Temple's bound for H₈⁷⁺ as a piece of the face-centred cubic lattice

Nuclei 1–8, each of charge 1, are fixed at (0,0,1), (0,1,0), (1,0,0), (1,2,0), (2,0,1), (2,2,1), (3,1,1) and (3,2,0), in units of 2/√2. An electron in ℝ³, at distances r₁, …, r₈ from them, has H = −½Δ − 1/r₁ − … − 1/r₈ in atomic units. We enclose its ground energy E from a trial function's mean ⟨H⟩ and variance σ².

Bounds are rounded outwards (lower ones down, upper ones up), and gaps come from the printed numbers. Each basis's ⟨H⟩ and Eckart's numerator are rounded up, and ρ and Eckart's denominator down.

The point group Ci makes the sites within {1,8}, {2,7}, {3,6} and {4,5} equivalent. The distances, which the sums use unrounded, are
site | to 1 | to 2 | to 3 | to 4 | to 5 | to 6 | to 7 | to 8 | others' charge/distance, summed | ⟨H⟩ in its 1s orbital
1 | 0 | 2 | 2 | 3.46 | 2.83 | 4 | 4.47 | 5.29 | 2.30 | −2.74
2 | 2 | 0 | 2 | 2 | 3.46 | 3.46 | 4.47 | 4.47 | 2.52 | −2.94
3 | 2 | 2 | 0 | 2.83 | 2 | 3.46 | 3.46 | 4 | 2.68 | −3.09
4 | 3.46 | 2 | 2.83 | 0 | 3.46 | 2 | 3.46 | 2.83 | 2.57 | −3.00

The ground state has no node, so the group leaves it unchanged, and all trial functions below are invariant too. If ρ is at most the next level of that symmetry, then ⟨(H−E)(H−ρ)⟩ ≥ 0, so E ≥ ⟨H⟩ − σ²/(ρ − ⟨H⟩) once ⟨H⟩ < ρ. Birman–Schwinger with N Sturmian shells on each of the 8 sites and a bounded tail certifies these floors under the first three such levels:
N | lowest | second | third | time
2 | −5.63 | −5.56 | −5.54 | 20 ms
4 | −3.71 | −3.19 | −3.13 | 30 ms
6 | −3.55 | −2.82 | −2.71 | 0.1 s
8 | −3.53 | −2.76 | −2.65 | 0.7 s
9 | −3.524 | −2.748 | −2.633 | 1.7 s
So take ρ = −2.75.

As a first trial function u, add up
4e^(−rᵢ²) for i = 1,8;
7e^(−rᵢ²) for i = 2,7;
e^(−0.12rᵢ²) + 10e^(−rᵢ²) for i = 3,6;
e^(−0.12rᵢ²) + 8e^(−rᵢ²) for i = 4,5.
With T = −½Δ and V = T − H, normalized u has ⟨T⟩ = 0.502, ⟨V⟩ = 3.818, ‖Tu‖² = 0.986, 2⟨Tu,Vu⟩ = 5.076 and ⟨V²⟩ = 15.823. So ⟨H⟩ is in [−3.316, −3.315] and σ² = ‖Hu‖² − ⟨H⟩² ≈ 0.986 − 5.076 + 15.823 − 10.994, from unrounded integrals, is at most 0.739, which gives E ≥ −3.316 − 0.739/0.565 ≥ −4.63.

Now give each site Gaussians with exponents 0.025×2.5ʲ, j = 0–31 for s, 1–10 for p, 1–6 for d and 2–4 for f, and keep their combinations of that symmetry; the interval integrals take 21 s. Temple uses the Ritz vector, and Lehmann's bound is Temple's maximized over the basis, which grows in j or in angular momentum, whichever gives the smaller σ². The split is the percentage of σ² within 0.12 of a site, from 0.12 to 1.2, and beyond 1.2 (uncertified).
basis | size | ⟨H⟩ | σ² ≤ | split | Temple | Lehmann | its gap/(−E)
s, j≤3 | 16 | −3.363 | 0.584 | 29/50/21 | −4.32 | −4.26 | 26%
sp, j≤3 | 52 | −3.467 | 0.384 | 39/53/8 | −4.01 | −3.93 | 13%
sp, j≤6 | 100 | −3.511 | 0.227 | 83/13/4 | −3.81 | −3.76 | 7.1%
sp, j≤10 | 164 | −3.5132 | 0.0551 | 77/9/14 | −3.586 | −3.581 | 1.9%
sp, j≤15 | 184 | −3.5132 | 0.0171 | 27/28/45 | −3.536 | −3.533 | 0.56%
spd, j≤15 | 304 | −3.51671 | 0.00487 | 90/5/5 | −3.5231 | −3.5228 | 0.17%
spd, j≤20 | 324 | −3.51671 | 0.000951 | 50/26/24 | −3.5180 | −3.5178 | 0.031%
spdf, j≤20 | 408 | −3.516761 | 0.000507 | 88/7/5 | −3.51743 | −3.51740 | 0.018%
spdf, j≤25 | 428 | −3.516761 | 0.000111 | 45/30/25 | −3.51691 | −3.51689 | 0.0037%
spdf, j≤31 | 452 | −3.5167616 | 6.80×10⁻⁵ | 11/49/40 | −3.516851 | −3.516833 | 0.0020%
In the last row Temple's bound is 6.80×10⁻⁵/0.767 ≈ 8.9×10⁻⁵ under ⟨H⟩, and beats the Sturmian floor −3.524.

Raising the top exponent from 23283 to 2.3×10⁶ divides σ² by 5.1 and lifts Temple's bound by 0.0051, while the unrounded ⟨H⟩ moves by 7×10⁻⁹. A missing cusp costs variance in proportion to (charge × ψ)² at the site. The best ψ has |ψ| = 0.12 at {1,8}, |ψ| = 0.20 at {2,7}, |ψ| = 0.28 at {3,6} and |ψ| = 0.23 at {4,5}, which, counting every site, predicts shares of 8%, 22%, 42% and 28%; within 0.12 of the sites, the row spd, j≤15 has 8%, 21%, 42% and 29%.

Leaving out some of the 452 functions moves the two unrounded bounds as follows:
left out | ⟨H⟩ rises by | Lehmann falls by
j>10 | 6.6×10⁻⁶ | 0.050
exponents up to 0.0625 | 3.0×10⁻⁷ | 2.7×10⁻⁶
p | 0.0015 | 0.013
d | 0.00074 | 0.0038
f | 5.0×10⁻⁵ | 0.00034
those on {1,8} | 0.0024 | 0.0031
those on {2,7} | 0.0066 | 0.011
those on {3,6} | 0.013 | 0.054
those on {4,5} | 0.0096 | 0.0095

The second level's floor from N = 2, −5.56, is under E itself and can't serve as ρ. With ρ = −3.19 from N = 4, Temple's last gap would be 0.00021 in place of 8.9×10⁻⁵. Ignoring symmetry, ρ couldn't exceed the first excited level, about −3.230 (uncertified), which would widen the gap at least 2.6-fold. Lehmann's method with two levels under ρ = −2.64 gives E ≥ −3.516824. Its floor for the second level of this symmetry, with the second Ritz value, puts that level in [−2.73177, −2.73108], which is [0.78499, 0.78575] above E. By Eckart's inequality, at most (⟨H⟩ − E)/(ρ − E) ≤ 6.3×10⁻⁵/0.766 ≤ 8.3×10⁻⁵ of the last Ritz vector's squared norm lies outside the true state. Altogether −3.516824 ≤ E ≤ −3.5167616.